Bounds without integrals for a cosine potential between two walls

(a) A particle on 0 < θ < π, with ψ = 0 at both ends, has H = −d²/dθ² + V with V = −6 cos θ + 6 cos 2θ − 4 cos 3θ (ħ²/2m = 1). E₀ is its lowest energy. Enclose E₀ between the extremes of local energies.
(b) As in (a), with V = −10 cos θ + 6 cos 2θ − 4 cos 3θ.
(c) As in (a), with V = −16 cos θ + 6 cos 2θ − 4 cos 3θ.

Bounds are rounded outwards (lower ones down, upper ones up). Gaps and percentages come from the rounded numbers as printed.

(a) Writing ψ = f(θ) sin θ turns H into −∇² + V on f, where ∇²f = f″ + 2f′ cot θ, with weight sin²θ, and V gains the constant 1. With c = cos θ ∈ [−1, 1] and the constant 1 included, V = −16c³ + 12c² + 6c − 5.

The positive function φ = exp(−∫W dθ) has the local energy U = Hφ/φ = V + div W − W², where div W = W′ + 2W cot θ. Barta's inequality gives E₀ ≥ inf U. If φ has finite energy, its energy is an average of U, so E₀ ≤ sup U too.

With W = (bc² + ac) sin θ, U = b²c⁶ + 2abc⁵ + (a² − b²)c⁴ + (−2ab + 5b − 16)c³ + (−a² + 4a + 12)c² + (6 − 2b)c − a − 5, and inf U is largest near a = −1.50 and b = 2.77. For W = (5c²/2 − 3c/2) sin θ,
  div W = 25c³/2 − 6c² − 5c + 3/2 and W² = −25c⁶/4 + 15c⁵/2 + 4c⁴ − 15c³/2 + 9c²/4
  U = 25c⁶/4 − 15c⁵/2 − 4c⁴ + 4c³ + 15c²/4 + c − 7/2
  U + 11/3 = (3/2)(c + 1/3)² + (25/4)c²(c² − 3c/5 − 1/2)² + c²(c/4 + 11/16) ≥ 0
so E₀ ≥ −11/3 > −3.67.

The same form can make sup U small instead. For W = (19c²/6 − 19c/6) sin θ,
  div W = 95c³/6 − 38c²/3 − 19c/3 + 19/6 and W² = −361c⁶/36 + 361c⁵/18 − 361c³/18 + 361c²/36
  U = 361c⁶/36 − 361c⁵/18 + 179c³/9 − 385c²/36 − c/3 − 11/6
  −7/4 − U = (1/3)(c + 1/2)² + c²(c + 1)[(361/36)(1 − c)(1 − c)² + 1/6] + c²/6 ≥ 0
so E₀ ≤ −7/4 = −1.75. Here φ is smooth and bounded.

So −3.67 ≤ E₀ ≤ −1.75, a gap of 52% of the zero-point energy (3.71). Numerically (uncertified) E₀ ≈ −2.885. On the same scale the lower bound misses it by 21%, and the upper by 31%.

(b) With c = cos θ ∈ [−1, 1] and the constant 1 included, V = −16c³ + 12c² + 2c − 5.

With W = (bc² + ac) sin θ, U = b²c⁶ + 2abc⁵ + (a² − b²)c⁴ + (−2ab + 5b − 16)c³ + (−a² + 4a + 12)c² + (2 − 2b)c − a − 5, and inf U is largest near a = −1.46 and b = 2.46. For W = (5c²/2 − 3c/2) sin θ,
  div W = 25c³/2 − 6c² − 5c + 3/2 and W² = −25c⁶/4 + 15c⁵/2 + 4c⁴ − 15c³/2 + 9c²/4
  U = 25c⁶/4 − 15c⁵/2 − 4c⁴ + 4c³ + 15c²/4 − 3c − 7/2
  U + 33/8 = (c − 1/3)²[(25/4)(c² − 4c/15 − 2/3)² + (35/36)(c − 19/15)² + 11/540] + (821/5832 − 11c/162) ≥ 0
so E₀ ≥ −33/8 > −4.13.

The same form can make sup U small instead. For W = (5c² − 3c) sin θ,
  div W = 25c³ − 12c² − 10c + 3 and W² = −25c⁶ + 30c⁵ + 16c⁴ − 30c³ + 9c²
  U = 25c⁶ − 30c⁵ − 16c⁴ + 39c³ − 9c² − 8c − 2
  −1 − U = (1 − c)[(c + 1/5)²[(c + 1)[25(c − 4/5)² + 8] + 11/20] + (9/20)(c − 1/5)²] ≥ 0
so E₀ ≤ −1. Here φ is smooth and bounded.

So −4.13 ≤ E₀ ≤ −1.00, a gap of 68% of the zero-point energy (4.62). Numerically (uncertified) E₀ ≈ −3.381. On the same scale the lower bound misses it by 16%, and the upper by 52%.

(c) With c = cos θ ∈ [−1, 1] and the constant 1 included, V = −16c³ + 12c² − 4c − 5.

With W = (bc² + a) sin θ, U = b²c⁶ + (2ab − b²)c⁴ + (5b − 16)c³ + (a² − 2ab + 12)c² + (3a − 2b − 4)c − a² − 5, and inf U is largest near a = 0.957 and b = 1.29. For W = (11c²/8 + 15/16) sin θ,
  div W = 55c³/8 + c/16 and W² = −121c⁶/64 − 11c⁴/16 + 435c²/256 + 225/256
  U = 121c⁶/64 + 11c⁴/16 − 73c³/8 + 2637c²/256 − 63c/16 − 1505/256
  U + 77/12 = (c − 1/3)²[(121/64)(c² + c/3 − 5/6)² + (2453/576)(c − 5/6)² + (73/256 − 103c/432)] + (c + 1)(c/128 + 61/2592) + 47/5832 ≥ 0
so E₀ ≥ −77/12 > −6.42.

With W = (kc² + bc + a) sin θ, U = k²c⁶ + 2bkc⁵ + (2ak + b² − k²)c⁴ + (2ab − 2bk + 5k − 16)c³ + (a² − 2ak − b² + 4b + 12)c² + (−2ab + 3a − 2k − 4)c − a² − b − 5, and inf U is largest near a = 1.49, b = −1.04 and k = 1.95. For W = (2c² − 11c/10 + 3/2) sin θ,
  div W = 10c³ − 22c²/5 + c/2 + 11/10 and W² = −4c⁶ + 22c⁵/5 − 321c⁴/100 − 11c³/10 + 124c²/25 − 33c/10 + 9/4
  U = 4c⁶ − 22c⁵/5 + 321c⁴/100 − 49c³/10 + 66c²/25 − c/5 − 123/20
  U + 311/50 = (1/7)(c − 7/10)² + c²(c − 4/5)²[4(c + 1/4)² + 18/5] + c²(29/875 − c/50) ≥ 0
so E₀ ≥ −311/50 = −6.22.

The same form can make sup U small instead. For W = (10c²/3 − 25c/6 + 10/3) sin θ,
  div W = 50c³/3 − 50c²/3 + 10c/3 + 25/6 and W² = −100c⁶/9 + 250c⁵/9 − 1025c⁴/36 + 1025c²/36 − 250c/9 + 100/9
  U = 100c⁶/9 − 250c⁵/9 + 1025c⁴/36 + 2c³/3 − 1193c²/36 + 244c/9 − 215/18
  −16/3 − U = (c − 3/5)²[(c + 1)(1 − c)[(100/9)(c − 13/20)² + 122/9] + (c/90 + 1/72)] + c²/8 + (7c/4500 + 13/360) ≥ 0
so E₀ ≤ −16/3 < −5.33. Here φ is smooth and bounded.

So −6.22 ≤ E₀ ≤ −5.33, a gap of 11% of the zero-point energy (7.90). Numerically (uncertified) E₀ ≈ −6.098. On the same scale the lower bounds −6.42 and −6.22 miss it by 4.1% and 1.5%, and the upper by 9.7%.